Lower bounds from smaller clusters, for charges (−1, +4, −1, −1) of masses (5, 2, 1.5, 1)

Four point charges move in continuous three-dimensional space, with H = Σ pᵢ²/2mᵢ + Σᵢ<ⱼ qᵢqⱼ/rᵢⱼ and ħ = 1. Particles 1 to 4 have charges −1, +4, −1, −1 and masses 5, 2, 1.5, 1. E is the bottom of the spectrum, at zero total momentum. Labels such as 12 name groups of particles. Bound E by splitting H.

Bounds are rounded outwards (lower ones down, upper ones up), with each ν in the sums over pairs rounded down. Gaps, and percentages of them, come from the printed numbers.

If H is split into pieces, E is at least the sum of their ground energies. An attraction −g/r with kinetic energy νk²/2, where the momentum k is conjugate to the separation, has the ground energy −g²/(2ν). An isolated pair has ν = 1/mᵢ + 1/mⱼ:
attracting pairs | g | ν | energy alone
12 | 4 | 0.7 | −80/7
23 | 4 | 7/6 | −48/7
24 | 4 | 1.5 | −16/3

Drop the repulsions (13, 14, 34) and divide each particle's kinetic energy equally among its attractions. Rounded down, the pairs get ν₁₂ = 11/30; ν₂₃ = 5/6; ν₂₄ = 7/6, so E ≥ −½[16/(11/30) + 16/(5/6) + 16/(7/6)] ≥ −38.276. Better, particle 2 gives 0.97 to 12 and 0.03 to 23. Then ν₁₂ = 0.685; ν₂₃ = 0.6816; ν₂₄ = 1, and E ≥ −½[16/0.685 + 16/0.6816 + 16/1] ≥ −31.416.

At zero total momentum p₁ can be eliminated, and any combination Σcₙpₙ with cⱼ − cᵢ = 1 (and c₁ = 0) is conjugate to the separation of i and j. A semidefinite program picks
k₁₂ = p₂ + 0.546p₃ + 0.522p₄, ν₁₂ = 0.647
k₂₃ = −0.185p₂ + 0.815p₃ + 0.015p₄, ν₂₃ = 1.013
k₂₄ = −0.117p₂ + 0.003p₃ + 0.883p₄, ν₂₄ = 1.31
To three decimals, Σνk² is 0.7p₂² + 0.866p₃² + 1.198p₄² + 0.4p₂·p₃ + 0.399p₂·p₄ + 0.401p₃·p₄, and twice the kinetic energy is 0.7p₂² + 0.867p₃² + 1.2p₄² + 0.4p₂·p₃ + 0.4p₂·p₄ + 0.4p₃·p₄. Unrounded, the latter minus the former is positive semidefinite. So E ≥ −½[16/0.647 + 16/1.013 + 16/1.31] ≥ −26.369.

A triple can also keep part of a repulsion. Each takes a positive part of the kinetic form, which fixes its three ν (rounded here, with their shares of the isolated values; the rest of each is spent in triples that lack that pair). Its energy is at least inf (hφ)/φ for its Hamiltonian h and any φ > 0 (Barta). Here log φ is a polynomial of 255 terms in compactified distances, and Bernstein expansions verify the infimum. With optimized shares:
123: potential −2.52/r₁₂ − 2.48/r₂₃ + 1/r₁₃, with ν₁₂ = 0.4364 (62%), ν₂₃ = 0.6983 (60%), ν₁₃ = 0.4404 (51%). Its pair 12 alone would have −7.276, and the triple is above −9.6895.
124: potential −1.48/r₁₂ − 2.04/r₂₄ + 1/r₁₄, with ν₁₂ = 0.2544 (36%), ν₂₄ = 0.6903 (46%), ν₁₄ = 0.4545 (38%). Its pair 12 alone would have −4.305, and the triple is above −5.4689.
234: potential −1.52/r₂₃ − 1.96/r₂₄ + 1/r₃₄, with ν₂₃ = 0.4315 (37%), ν₂₄ = 0.7239 (48%), ν₃₄ = 0.7131 (43%). Its pair 23 alone would have −2.677, and the triple is above −3.7044.
So E ≥ −9.6895 − 5.4689 − 3.7044 ≥ −18.863.

From above, 200 correlated Gaussians give E ≤ −18.625, in ball arithmetic. Relative to that energy:
pieces | E ≥ | gap | seconds
pairs, equal shares | −38.276 | 106% | –
pairs, tuned shares | −31.416 | 69% | –
pairs, mixed momenta | −26.369 | 42% | 0.02
triples | −18.863 | 1.3% | 67
Thus −18.863 ≤ E ≤ −18.625, from the row for triples. Triples close 97% of the gap that pairs leave.

The rest is uncertified. The triples' own trial energies add up to −18.805, so up to about 24% of their gap comes from bounding them, and the rest from the splitting. With the repulsions dropped, the best triples would give about −26.0. In the Gaussian state the repulsion is 2.63 (13), 1.88 (14) and 1.51 (34), or 78% of the pairs' gap of 7.744. Each triple's mean in that state exceeds its bound. The last column is the loss, relative to |E|, of the best splitting without that triple and its copies.
triple | mean | excess, over all copies | loss without it
123 | −9.6149 | 0.0746 | 17%
124 | −5.3815 | 0.0874 | 12%
234 | −3.6293 | 0.0751 | 8.8%

The relaxations' optimal ⟨1/r⟩, beside the Gaussian state's:
pairs | coupling | pairs' optimum | triples' optimum | Gaussians
12 | −4 | 6.18 | 5.7 | 5.70
13 | +1 | dropped | 2.6 | 2.63
14 | +1 | dropped | 1.9 | 1.88
23 | −4 | 3.95 | 3.1 | 3.05
24 | −4 | 3.05 | 2.1 | 2.06
34 | +1 | dropped | 1.5 | 1.51